Stability against breakup of a biexciton with hole masses 10 and 1 and electron masses 5 and 3 in a plane

Four point charges move in a continuous plane, with H = Σ pᵢ²/2mᵢ + Σᵢ<ⱼ qᵢqⱼ/rᵢⱼ and ħ = 1. Particles 1 to 4 have charges +1, −1, −1, +1 and masses 10, 5, 3, 1. E is the bottom of the spectrum, at zero total momentum. Labels such as 12 name groups of particles. Is there a bound state, and by how much?

All bounds are rounded outwards (lower ones down, upper ones up), with T and the required −V rounded up. Percentages come from the printed numbers and, except the first trial function's, are rounded down.

By the HVZ theorem the continuum starts at the lowest breakup into two fragments. A trial energy proves binding only against lower bounds on those. A fragment with no attraction counts as 0, and a pair with attraction −g/r and ν = 1/mᵢ + 1/mⱼ has −2g²/ν. Triples are bounded below by a verified local energy (Barta) or by their pairs. Upper bounds come from Gaussians or from their own breakups. Rounded outwards:
12: g = 1, ν = 0.3, energy [−6.6667, −6.6666]
13: g = 1, ν = 13/30, energy [−4.6154, −4.6153]
24: g = 1, ν = 1.2, energy [−1.6667, −1.6666]
34: g = 1, ν = 4/3, energy −1.5
123: [−6.7673, −6.7323], at least 0.98% below its pair 12
124: [−6.6807, −6.6666], not shown to be below its pair 12
134: [−4.6244, −4.6153], not shown to be below its pair 13
234: [−1.8659, −1.8509], at least 11% below its pair 24

The breakups are:
fragments | their charges | energy
12 + 34 | 0, 0 | [−8.1667, −8.1666]
123 + 4 | −1, +1 | [−6.7673, −6.7323]
124 + 3 | +1, −1 | [−6.6807, −6.6666]
13 + 24 | 0, 0 | [−6.2821, −6.2819]
134 + 2 | +1, −1 | [−4.6244, −4.6153]
234 + 1 | −1, +1 | [−1.8659, −1.8509]
14 + 23 | +2, −2 | 0
The lowest is 12 + 34.

A first trial function is exp(−Σ aᵢⱼrᵢⱼ²), with a₁₂ = 17, a₁₃ = 0.056, a₂₄ = 0.0093, a₃₄ = 0.88 and the rest zero. Its kinetic energy is Σaν ≈ (17 × 0.3 + 0.056 × 13/30 + 0.0093 × 1.2 + 0.88 × 4/3) ≈ 6.31. Each ⟨1/r⟩ is √(2π/Ω), where Ω is the pair's resistance in a network of conductances aᵢⱼ: Ω₁₂ = 0.05880, Ω₁₃ = 15.34, Ω₁₄ = 16.14, Ω₂₃ = 15.38, Ω₂₄ = 16.18, Ω₃₄ = 1.126. The potential energy is −10.34 − 0.6400 + 0.6239 + 0.6392 − 0.6232 − 2.362 ≈ −12.70. The total, about −6.39, is 22% short of −8.1667.

Sums of such Gaussians, with every aᵢⱼ locally optimized as a random search adds terms, under a growing cap on their widths, give in ball arithmetic the upper bounds U. Margins are relative, and rounded down.
Gaussians | U | margin below −8.1667 | seconds
1 | −6.40 | −21.7% | 0.08
3 | −7.73 | −5.35% | 0.3
8 | −8.10 | −0.817% | 0.8
20 | −8.2228 | 0.686% | 1.7
60 | −8.2958 | 1.58% | 3.7
200 | −8.3046 | 1.68% | 12

U first passes −8.1667 with 20 Gaussians. The system is bound, by at least 0.137. A separate splitting of H into triples gives E ≥ −9.176, so the binding energy is at most 1.01.

In the last trial state (⟨1/r⟩ is rounded so as to raise the energy, and ⟨r⟩ is uncertified):
pairs | qᵢqⱼ | ⟨1/r⟩ | ⟨r⟩ | ⟨r⟩ of the pair alone
12 | −1 | 12.397 | 0.170 | 0.150
13 | −1 | 3.5425 | 0.722 | 0.217
14 | +1 | 1.8813 | 0.931 | –
23 | +1 | 2.4630 | 0.758 | –
24 | −1 | 2.0522 | 0.929 | 0.600
34 | −1 | 2.9613 | 0.662 | 0.667
Its potential energy is thus V ≤ −16.608, and its kinetic energy is found to be T ≤ 21.501/m₁ + 19.859/m₂ + 2.8716/m₃ + 1.2257/m₄. For other masses the same state, best dilated, gives E ≤ −V²/(4T). That proves binding if it's below each breakup whose fragments don't have opposite charges, since a 1/r tail binds any that do. For example:
change | T | E ≤ | those breakups ≥ | verdict
m₁ × 0.8 | 8.8424 | −7.798 | −7.654 (12 + 34) | bound
m₁ × 1.25 | 7.8748 | −8.756 | −8.643 (12 + 34) | bound
m₂ × 0.8 | 9.2978 | −7.416 | −7.215 (12 + 34) | bound
m₂ × 1.25 | 7.5105 | −9.181 | −9.193 (12 + 34) | undecided
m₃ × 0.8 | 8.5441 | −8.070 | −8.079 (12 + 34) | undecided
m₃ × 1.25 | 8.1134 | −8.499 | −8.246 (12 + 34) | bound
m₄ × 0.8 | 8.6113 | −8.007 | −7.930 (12 + 34) | bound
m₄ × 1.25 | 8.0597 | −8.555 | −8.432 (12 + 34) | bound
At the original masses it's enough that −V ≥ 16.471 > √(4 × 8.3048 × 8.1667). The repulsions add up to at most 4.345 and can only raise thresholds, so they could all be 3.1% stronger.